Weighted clusters for the spin-1/2 Heisenberg model on the kagome lattice with bonds across the hexagons, J = (1, 0.8)

Spins 1/2 sit on the infinite kagome lattice with bonds across the hexagons. Its 2D cell has three sites (A1 to A3), and A2(0,1) is A2 shifted by (0,1) cells. Each cell's nine bonds form two symmetry classes:
class 1, J₁ = 1: A1–A2, A1–A2(0,1), A1–A3, A1–A3(−1,1), A2–A3, A2–A3(−1,0) (making a connected net)
class 2, J₂ = 0.8: A1–A1(1,0), A2–A2(1,−1), A3–A3(0,1) (diameters of the hexagons, making chains)
H = Σ J Sᵢ·Sⱼ counts each bond once, with ħ = 1. Bound the ground-state energy per site, e.

Bounds are rounded outwards (lower ones down, upper ones up), and a tiny safety margin can shift even round values. Unless stated otherwise, gaps and percentages come from the printed numbers.

Let c₁, c₂ be the means of ⟨S·S⟩ over each class. Then e = 2c₁ + 0.8 c₂. Adding angular momenta shows 4c₁ + 2c₂ ≥ −2 on a six-arm star (A1, A2, A3, A1(1,0), A1(−1,0), A2(0,1), A3(−1,1)) and 3c₁ ≥ −3/4 on a triangle (A1, A2, A3). Multiplying by 0.4 and 2/15 and summing gives e ≥ −0.9000.

Any state bounds e from above. These repeat a unit along the given cell vectors, perhaps with commuting or disjoint gates on top, so that interval arithmetic can evaluate them on the infinite lattice.
optimized unit | repeated by | e ≤
twelve unentangled spins | (2,0) (0,2) | −0.45 + 10⁻⁶
twelve spins with 36 commuting gates exp(−iθSᶻSᶻ), one a bond, in local axes | (2,0) (0,2) | −0.5643
one 12-site cluster | (2,0) (0,2) | −0.5394
one 12-site cluster joined by three 4-site gates | (2,0) (0,2) | −0.5763

For Anderson's cluster bound, spread one cell's total couplings, 6 for c₁ and 2.4 for c₂, over the matching terms in a cluster, to make an operator W. Averaged over its symmetry copies, ⟨W⟩ = 3e in the ground state, so e ≥ λ/3 for its lowest eigenvalue λ. The weights can be tuned, and other terms added with weights that cancel over equivalent places, since neither changes that average. These are six of 48 clusters tried with tuned weights, each the best trade-off of bound and simplicity in its size range, except V, picked as a weaker contrast:
I, a class-1 bond with one of its nine neighbours and two further sites: A1, A2, A3, A3(0,1), A3(0,−1)
II, A1 with its six neighbours: A1, A1(1,0), A1(−1,0), A2, A3, A2(0,1), A3(−1,1)
III, A1 with its six neighbours and four further sites: A1, A1(1,0), A1(−1,0), A1(2,0), A1(−2,0), A1(3,0), A1(−3,0), A2, A3, A2(0,1), A3(−1,1)
IV, a square with nine of its eleven neighbours: A1, A2, A3(−1,0), A1(−1,0), A1(0,−1), A2(−1,1), A3(−1,1), A3, A2(−1,0), A2(0,1), A3(−2,1), A1(1,0), A1(−2,0)
V, A1 with its six neighbours and six further sites: A1, A1(1,0), A1(−1,0), A1(2,0), A1(−2,0), A2, A3, A2(0,1), A3(−1,1), A3(0,−1), A2(1,−1), A2(−1,2), A3(−1,2)
VI, a class-2 bond with its ten neighbours and four further sites: A1, A1(1,0), A1(−1,0), A1(2,0), A3, A2(1,0), A2(0,1), A3(0,1), A1(0,1), A1(1,−1), A1(−2,0), A1(3,0), A2, A3(1,0), A2(1,1), A3(−1,1)

The table has certified lower bounds on e, with the number of free weights in brackets. The gap is from a row's best bound to the best trial state's energy, relative to that energy's magnitude, 0.5763.
cluster | sites | bonds by class | equal weights | tuned weights | added pair terms | added four-site terms | gap | seconds
I | 5 | 3+2 | −0.9001 | −0.7724 (1) | none free | none free | 34% | <0.1
II | 7 | 6+2 | −0.9001 | −0.7001 (1) | −0.7001 (2) | none free | 21% | <0.1
III | 11 | 6+6 | −0.8782 | −0.6996 (3) | −0.6889 (8) | −0.6885 (26) | 19% | 1
IV | 13 | 16+5 | −0.7658 | −0.6974 (10) | −0.6836 (30) | not run | 19% | 4
V | 13 | 8+8 | −0.9857 | −0.7000 (4) | −0.6856 (11) | not run | 19% | 3
VI | 16 | 18+7 | −0.7773 | −0.6904 (7) | −0.6737 (22) | not run | 17% | 42
On VI, tuned weights close 43% of the gap from −0.7773 and added pair terms 8.3%.

Number the sites of VI from 1 to 16. Each row's terms share its weight evenly.
for | terms | equal weight | mean in a ground state of that W | tuned weight
c₁ | 1–5, 1–7, 2–6, 2–8 | 4/3 | −0.011 | 2.27
c₁ | 1–13, 1–16, 2–14, 2–15 | 4/3 | −0.300 | 2.11
c₁ | 5–6, 7–8 | 2/3 | −0.018 | 0.16
c₁ | 5–10, 6–10, 7–9, 8–9 | 4/3 | −0.318 | 0.27
c₁ | 5–13, 6–14, 7–16, 8–15 | 4/3 | −0.333 | 1.19
c₂ | 1–2 | 12/35 | −0.365 | 1.06
c₂ | 1–3, 2–4 | 24/35 | −0.237 | 1.12
c₂ | 3–11, 4–12 | 24/35 | −0.682 | 0.13
c₂ | 5–8, 6–7 | 24/35 | −0.411 | 0.09
Equal weights let c₁ be −0.333 on 5–13 but −0.011 on the equivalent 1–5. Tuning gives these two terms the weights 0.30 and 0.57, and both means become −0.194 in a mixture of the tuned W's lowest states. For total Sᶻ = 0, 1, 2, 3, 4, W's lowest levels are −2.0712, −2.0634, −2.0453, −1.9997, −1.9310, and no other sector goes below the least of them. With these rounded weights, interval Cholesky factorization proves W ≥ −2.0713, so e ≥ −0.6905. The table's −0.6904 comes from a separate certificate, with the weights tuned to seven decimals.

That optimum still tells apart operators that the lattice makes equivalent. Added terms equalize the sets (a), (b) and (c) in turn, each the best of up to four tried, using eight of the 15 further free weights.
set | added terms | mean just before its turn | weight
(a) | S·S on 1–12, 2–11 | −0.168 | 0.13
(a) | S·S on 3–4 | −0.307 | −0.13
(b) | S·S on 1–14, 1–15, 2–13, 2–16 | 0.138 | 0.4
(b) | S·S on 3–5, 3–7, 4–6, 4–8 | 0.129 | 0.34
(b) | S·S on 5–9, 6–9, 7–10, 8–10 | 0.099 | −0.1
(b) | S·S on 5–15, 6–16, 7–14, 8–13 | 0.076 | −0.64
(c) | S·S on 1–6, 1–8, 2–5, 2–7 | 0.127 | 0.23
(c) | S·S on 3–13, 3–16, 4–14, 4–15 | 0.145 | 0.32
(c) | S·S on 5–7, 6–8 | 0.121 | −0.04
(c) | S·S on 9–15, 9–16, 10–13, 10–14 | 0.098 | −0.33
(c) | S·S on 13–16, 14–15 | 0.107 | −0.18
The nine earlier weights are now 2.39, 2.44, 0.16, 0.25, 0.76, 1.2, 1.2, 0.03, −0.03. With this rounding, W ≥ −2.0271, so e ≥ −0.6757, a gain of 0.0148. With unrounded weights, the three steps bring 28%, 52% and 20% of the gain. The table's −0.6737 comes from a separate certificate, with all 22 free weights tuned to seven decimals.

The best lower bound is the table's entry for VI with added pair terms, whose certificate isn't printed. So −0.6737 ≤ e ≤ −0.5763, which is 0.1263 to 0.2237 below the unentangled state's −0.45. Diagonalizing 18 sites with periods (3,−3) (1,1) gives an uncertified −0.5740, which the upper bound rules out for the infinite lattice.
uncertified mean | optimum of cluster VI | best trial state | difference × coefficient in e
c₁ | −0.1882 | −0.1749 | 0.0266
c₂ | −0.3716 | −0.2833 | 0.0706
The last column adds up to 0.0972, which differs from cluster VI's gap of 0.0974 owing to rounding.

Retuning cluster IV, without added terms, at other values of J₂ gives these bounds, beside its uncertified means:
J₂ | e ≥ | c₁ | c₂
0.2 | −0.4975 | −0.23 | −0.22
0.4 | −0.5532 | −0.21 | −0.32
0.6 | −0.6217 | −0.20 | −0.36
1 | −0.7784 | −0.18 | −0.41
1.2 | −0.8626 | −0.18 | −0.43
1.6 | −1.0368 | −0.16 | −0.44
Used as a trial state at another J₂, the original ground state has energy e + (c₂)(J₂ − 0.8), which can't be below that row's bound. Since e ≤ −0.5763, J₂ = 1.6 gives c₂ ≥ (−1.0368 + 0.5763)/0.8 ≥ −0.576 and J₂ = 0.2 gives c₂ ≤ (−0.4975 + 0.5763)/(−0.6) ≤ −0.131.